When does the finite-range well 2/r − 1 first bind in the s wave? Pointwise and averaged bounds

Take H = −∇² − g v(r) (ħ = 1, mass ½) in the continuum in three dimensions, with v(r) = 2/r − 1 for r < 1 and v = 0 beyond. Bound states with ℓ = 0 appear at g = g₁, g₂, …. Write the radial function at zero energy as f, and bound g₁ by iterating from f₀ = 1. Compare the start 1 − r²/3, and the case of ℓ = 1.

Bounds are rounded outwards (lower ones down, upper ones up), and Temple's parameter ρ is rounded down. Errors and gaps come from the printed numbers.

Let h = Gf be the bounded solution of −h″ − 2h′/r = v f on r ≤ 1 with h′(1) = −h(1), which joins on to the radial function 1/r outside. G has a positive kernel and eigenvalues 1/gⱼ, so g₁ lies between the extremes of f/Gf for any positive f (Collatz–Wielandt). Put fₙ₊₁ = Gfₙ.

v f₀ = 2/r − 1
f₁ = 3/2 − r + r²/6
f₀/f₁ has its minimum 1/(3/2) = 2/3 ≈ 0.66667 at r = 0, and has its maximum 1/(2/3) = 3/2 = 1.5 at r = 1. Indeed f₀ − (2/3)f₁ = r(6 − r)/9 ≥ 0.
v f₁ = 3/r − 7/2 + 4r/3 − r²/6
f₂ = 119/72 − 3r/2 + 7r²/12 − r³/9 + r⁴/120
f₁/f₂ has its minimum (3/2)/(119/72) = 108/119 ≈ 0.90756 at r = 0, and has its maximum (2/3)/(19/30) = 20/19 ≈ 1.0526 at r = 1.
v f₂ = 119/(36r) − 335/72 + 8r/3 − 29r²/36 + 23r³/180 − r⁴/120
f₃ = 2029/1200 − 119r/72 + 335r²/432 − 2r³/9 + 29r⁴/720 − 23r⁵/5400 + r⁶/5040
f₂/f₃ has its minimum (119/72)/(2029/1200) = 5950/6087 ≈ 0.97749 at r = 0, and has its maximum (19/30)/(593/945) = 1197/1186 ≈ 1.0093 at r = 1. Then f₄ is found in the same way, but not written out.

G is symmetric, so aᵢ₊ⱼ = ∫₀¹ r² v fᵢ fⱼ dr depends only on i + j, and each aₖ/aₖ₊₁ is a Rayleigh quotient above g₁.
a₀ = 1 − 1/3 = 2/3 ≈ 0.6666667
a₁ = 3/2 − 7/6 + 1/3 − 1/30 = 19/30 ≈ 0.6333333, a₀/a₁ = 20/19 ≈ 1.052632
a₂ = 119/72 − 335/216 + 2/3 − 29/180 + 23/1080 − 1/840 = 593/945 ≈ 0.6275132, a₁/a₂ = 1197/1186 ≈ 1.009275
a₃ = 7103/11340 ≈ 0.6263668, a₂/a₃ = 7116/7103 ≈ 1.001830
a₄ ≈ 0.6261322, a₃/a₄ = 70319700/70293353 ≈ 1.000375

Temple's inequality needs a number ρ ≤ g₂. Here Tr G = ∫₀¹ r v dr = 3/2 = 1.5, so g₁ ≤ a₁/a₂ ≤ 1.01 gives g₂ ≥ 1/(3/2 − 1/1.01) ≥ 1.96. With ρ = 1.96, g₁ ≥ (ρaₖ₊₁ − aₖ)/(ρaₖ₊₂ − aₖ₊₁) if the numerator is positive, and k = 0 gives about 0.574667/0.596593. The row for fₙ gives the extremes of fₙ₋₁/fₙ, and then Temple's lower and Rayleigh's upper bound from the unrounded moments up to a₂ₙ, each pair with its relative gap.

iterate | least ratio | greatest | gap/g₁ | Temple | Rayleigh | gap/g₁
f₁ | 0.66 | 1.50 | 84% | 0.963 | 1.0093 | 4.6%
f₂ | 0.907 | 1.053 | 15% | 0.9988 | 1.00038 | 0.16%
f₃ | 0.977 | 1.0093 | 3.2% | 0.999952 | 1.000017 | 0.0065%
f₄ | 0.9949 | 1.0019 | 0.70% | 0.9999979 | 1.00000072 | 0.00028%

A validated node count gives 0.999999999 < g₁ < 1.000000001, and g₂ ≈ 4.773. Measured from the middle of that interval, the last step divided the least ratio's error by 4.5 and Rayleigh's by 24. Knowing g₂ ≥ 4.77 would raise Temple's bound at f₂ to 0.999988, and cut its error from 0.12% to 0.0012%.

Starting instead from f₀ = 1 − r²/3:
v f₀ = 2/r − 1 − 2r/3 + r²/3
f₁ = 49/36 − r + r²/6 + r³/18 − r⁴/60
f₀/f₁ has its minimum 1/(49/36) = 36/49 ≈ 0.73469 at r = 0, and has its maximum (2/3)/(17/30) = 20/17 ≈ 1.1765 at r = 1. Indeed f₀ − (36/49)f₁ = r(540 − 335r − 30r² + 9r³)/735 ≥ 0.
v f₁ = 49/(18r) − 121/36 + 4r/3 − r²/18 − 4r³/45 + r⁴/60
f₂ = 2623/1800 − 49r/36 + 121r²/216 − r³/9 + r⁴/360 + 2r⁵/675 − r⁶/2520
f₁/f₂ has its minimum (49/36)/(2623/1800) = 2450/2623 ≈ 0.93404 at r = 0, and has its maximum (17/30)/(2081/3780) = 2142/2081 ≈ 1.0293 at r = 1.
a₀ = 1 − 1/3 − 1/3 + 2/15 + 1/27 − 1/63 = 461/945 ≈ 0.4878307
a₁ = 49/36 − 121/108 + 23/216 + 23/108 − 4/45 + 19/3780 + 1/270 − 1/1620 = 10873/22680 ≈ 0.4794092, a₀/a₁ = 11064/10873 ≈ 1.017566
a₂ = 26816071/56133000 ≈ 0.4777238, a₁/a₂ = 26910675/26816071 ≈ 1.003528
So a₁/a₂ gives g₁ ≤ 1.0036, an error of 0.36% instead of 0.93%, and f₁/f₂ lies between 0.934 and 1.030, a gap of 9.6% instead of 15%.

For ℓ = 1, the radial function is r f, −h″ − 4h′/r = v f with h′(1) = −3h(1), and aᵢ₊ⱼ = ∫₀¹ r⁴ v fᵢ fⱼ dr. From f₀ = 1:
v f₀ = 2/r − 1
f₁ = 1/2 − r/2 + r²/10
f₀/f₁ has its minimum 1/(1/2) = 2 at r = 0, and has its maximum 1/(1/10) = 10 at r = 1. Indeed f₀ − 2f₁ = r(5 − r)/5 ≥ 0.
v f₁ = 1/r − 3/2 + 7r/10 − r²/10
f₂ = 11/72 − r/4 + 3r²/20 − 7r³/180 + r⁴/280
f₁/f₂ has its minimum (1/2)/(11/72) = 36/11 ≈ 3.2727 at r = 0, and has its maximum (1/10)/(11/630) = 63/11 ≈ 5.7273 at r = 1.
a₀ = 1/2 − 1/5 = 3/10 = 0.3
a₁ = 1/4 − 3/10 + 7/60 − 1/70 = 11/210 ≈ 0.05238095, a₀/a₁ = 63/11 ≈ 5.727273
a₂ = 11/144 − 47/360 + 11/120 − 41/1260 + 29/5040 − 1/2520 = 13/1260 ≈ 0.01031746, a₁/a₂ = 66/13 ≈ 5.076923
a₃ = 26347/12474000 ≈ 0.002112153, a₂/a₃ = 128700/26347 ≈ 4.884807
a₄ = 2963/6756750 ≈ 0.0004385244, a₃/a₄ = 342511/71112 ≈ 4.816501
Tr G² = 1/18 ≈ 0.055556 and g₁ ≤ a₁/a₂ ≤ 5.077 allow ρ = 7.72. Temple's quotient at f₂ is about 0.00598836/0.00127326, so the moments give 4.703 ≤ g₁ ≤ 4.817, while f₁/f₂ lies between 3.27 and 5.73. These gaps are 2.4% and 52% of the node count's g₁ ≈ 4.773.